Density-matrix conditions for a 12-site piece of the triangular lattice in the attractive Hubbard model

The sites, with one orbital each, lie on a triangular grid:

 1   2
   3   4   5       6
         7   8   9  10
              11  12

The 19 nearest-neighbour bonds are 1–2–3–4–5, 7–8–9–10, 11–12, 1–3, 2–4, 4–7, 5–7, 5–8, 6–9, 6–10, 8–11, 9–11, 9–12 and 10–12. The Hamiltonian is H = −t Σ hᵢⱼ + Σ εᵢnᵢ + U Σ nᵢ↑nᵢ↓, where hᵢⱼ = Σσ (c†ᵢσ cⱼσ + h.c.) hops along a bond. Here t = 1 and U = −4, so energies are in units of t. The site energy εᵢ is 3 on site 1, and 0 elsewhere.

We bound E₀, the lowest energy of this finite lattice model with 11 electrons and any spin, by minimizing ⟨H⟩ under conditions that every two-electron density matrix obeys. The dual solutions are verified in interval arithmetic.

Bounds are rounded outwards (lower ones down, upper ones up, after a tiny safety margin that can shift even round values). Gaps, gains and their percentages come from the printed numbers.

The one-electron levels are −3.395, −2.762, −1.727, −0.745, 0.042, 0.927, 1 (twice), 1.453, 1.575, 2.113 and 3.519, so 11 free electrons leave an open shell, with one in the orbital at 0.927. The best determinant found gives E₀ ≤ −28.325 and a Lanczos vector of spin 1/2 over 731,808 determinants gives E₀ ≤ −29.804, a correlation energy of 1.479.

Averaged over spin rotations and the four permutations of the sites that preserve H, the one- and two-electron density matrices have 2967 distinct entries, which fix ⟨H⟩ and are tied by ⟨Σnᵢ⟩ = 11 and ⟨c†c(Σnᵢ − 11)⟩ = 0. Condition D asks for ⟨A†A⟩ ≥ 0 for every combination A of products cc, which gives blocks of 78 singlet and 66 triplet pairs. Alone, it lets all 55 electron pairs take the ground state of two electrons with the one-body terms divided by 10. That energy is at least −4.0386 for a singlet and −0.6158 for a triplet, so E₀ ≥ 55×(−4.0386) = −222.1230. This puts 5.11 electrons in one orbital.

Q does the same for c†c†, and G for c†c less a constant, with 144 charge and 144 spin operators. T1 and T2 ask for ⟨A†A + AA†⟩ ≥ 0 with A made of ccc or of c†cc, in which three-electron terms cancel. Here their terms lie on at most two sites or on one of the 29 connected triples. Symmetry splits the blocks further.

conditions | largest block | seconds | E₀ ≥ | gap/correlation energy
DQ | 57 | 10 | −220.048 | 12863%
DG | 102 | 14 | −31.461 | 112%
DQG | 102 | 13 | −31.113 | 89%
DQG + T1 | 132 | 13 | −31.053 | 84%
DQG + T2 terms within a bond | 102 | 17 | −31.104 | 88%
DQG + T2 terms on any two sites | 286 | 26 | −30.932 | 76%
DQG + T1 + T2 | 406 | 47 | −30.781 | 66%

The optima found violate the missing conditions by these lowest eigenvalues, for A with a unit vector of coefficients over distinct products of spin orbitals.

optimum | Q (singlet, triplet) | G (charge, spin) | T1 (spin ½, 3/2) | T2 (spin ½, 3/2)
D | −2.4, −2.4 | −13, −23 | −3.1, −3.0 | −23, −23
DQ | imposed | −4.5, −4.5 | −0.50, −0.50 | −4.5, −4.5
DG | −0.12, −0.040 | imposed | −0.070, −0.037 | −0.090, −0.058
DQG | imposed | imposed | −0.041, −0.012 | −0.056, −0.040
DQG + T1 | imposed | imposed | imposed | −0.042, −0.030

A most violated T2 operator at the DQG optimum has 1%, 66% and 33% of its weight on one, two and three sites. Of the 0.332 that T1 and T2 gain together, T1 alone brings 18% and T2 within bonds 3%. Taking one block out of DQG lowers its unrounded bound by 188.933 for G's spin block, 0.149 for Q's singlets, 0.058 for G's charge block, 0.022 for D's singlets, 0.002 for Q's triplets and 0.001 for D's triplets. Some of the uncertified optimal moments compare with the symmetry-averaged trial state's as follows.

moment | DQ | DQG | all five | trial state
⟨n₁⟩ | 0.004 | 0.068 | 0.068 | 0.074
⟨n₂⟩ | 0.999 | 1.067 | 1.054 | 0.880
⟨n₄⟩ | 1.000 | 0.861 | 0.855 | 0.992
⟨n₅⟩ | 1.000 | 0.829 | 0.821 | 0.672
⟨n₆⟩ | 1.000 | 1.369 | 1.407 | 1.549
⟨n₁↑n₁↓⟩ | 0.012 | 0.005 | 0.004 | 0.004
⟨n₂↑n₂↓⟩ | 4.994 | 0.442 | 0.431 | 0.320
⟨n₄↑n₄↓⟩ | 4.998 | 0.323 | 0.305 | 0.330
⟨n₅↑n₅↓⟩ | 4.999 | 0.311 | 0.301 | 0.199
⟨n₆↑n₆↓⟩ | 5.000 | 0.601 | 0.617 | 0.678
⟨h₁₂⟩ | 0.050 | 0.445 | 0.447 | 0.462
⟨h₂₃⟩ | −0.001 | 0.972 | 0.999 | 1.282
⟨h₂₄⟩ | 0.0003 | 0.673 | 0.674 | 0.640
⟨h₄₅⟩ | 0.001 | 0.793 | 0.799 | 0.822
⟨h₅₇⟩ | −0.0004 | 0.992 | 1.000 | 1.134
⟨S₁·S₂⟩ | −0.004 | −0.019 | −0.019 | −0.020
⟨S₂·S₃⟩ | 0.000 | −0.069 | −0.073 | −0.097
⟨S₂·S₄⟩ | 0.000 | −0.032 | −0.035 | −0.030
⟨S₄·S₅⟩ | 0.000 | −0.040 | −0.046 | −0.045
natural occupation 5 | 1.000 | 1.626 | 1.596 | 1.701
natural occupation 6 | 1.000 | 0.581 | 0.555 | 0.931
natural occupation 7 | 1.000 | 0.516 | 0.546 | 0.252

As the electron number N varies, the first three rungs give these lower bounds.

N | best determinant | trial spin | E₀ ≤ | DQ | DG | DQG | last gap/correlation energy
7 | −20.860 | 1/2 | −22.387 | −86.037 | −23.380 | −23.312 | 61%
8 | −23.535 | 0 | −25.316 | −113.872 | −25.745 | −25.649 | 19%
9 | −24.976 | 1/2 | −26.523 | −145.623 | −27.843 | −27.678 | 75%
10 | −27.294 | 0 | −29.038 | −181.126 | −29.743 | −29.532 | 28%
11 | −28.325 | 1/2 | −29.804 | −220.048 | −31.461 | −31.113 | 89%
12 | −30.669 | 0 | −32.100 | −261.001 | −33.013 | −32.607 | 35%
13 | −31.516 | 1/2 | −32.802 | −222.403 | −34.467 | −34.053 | 97%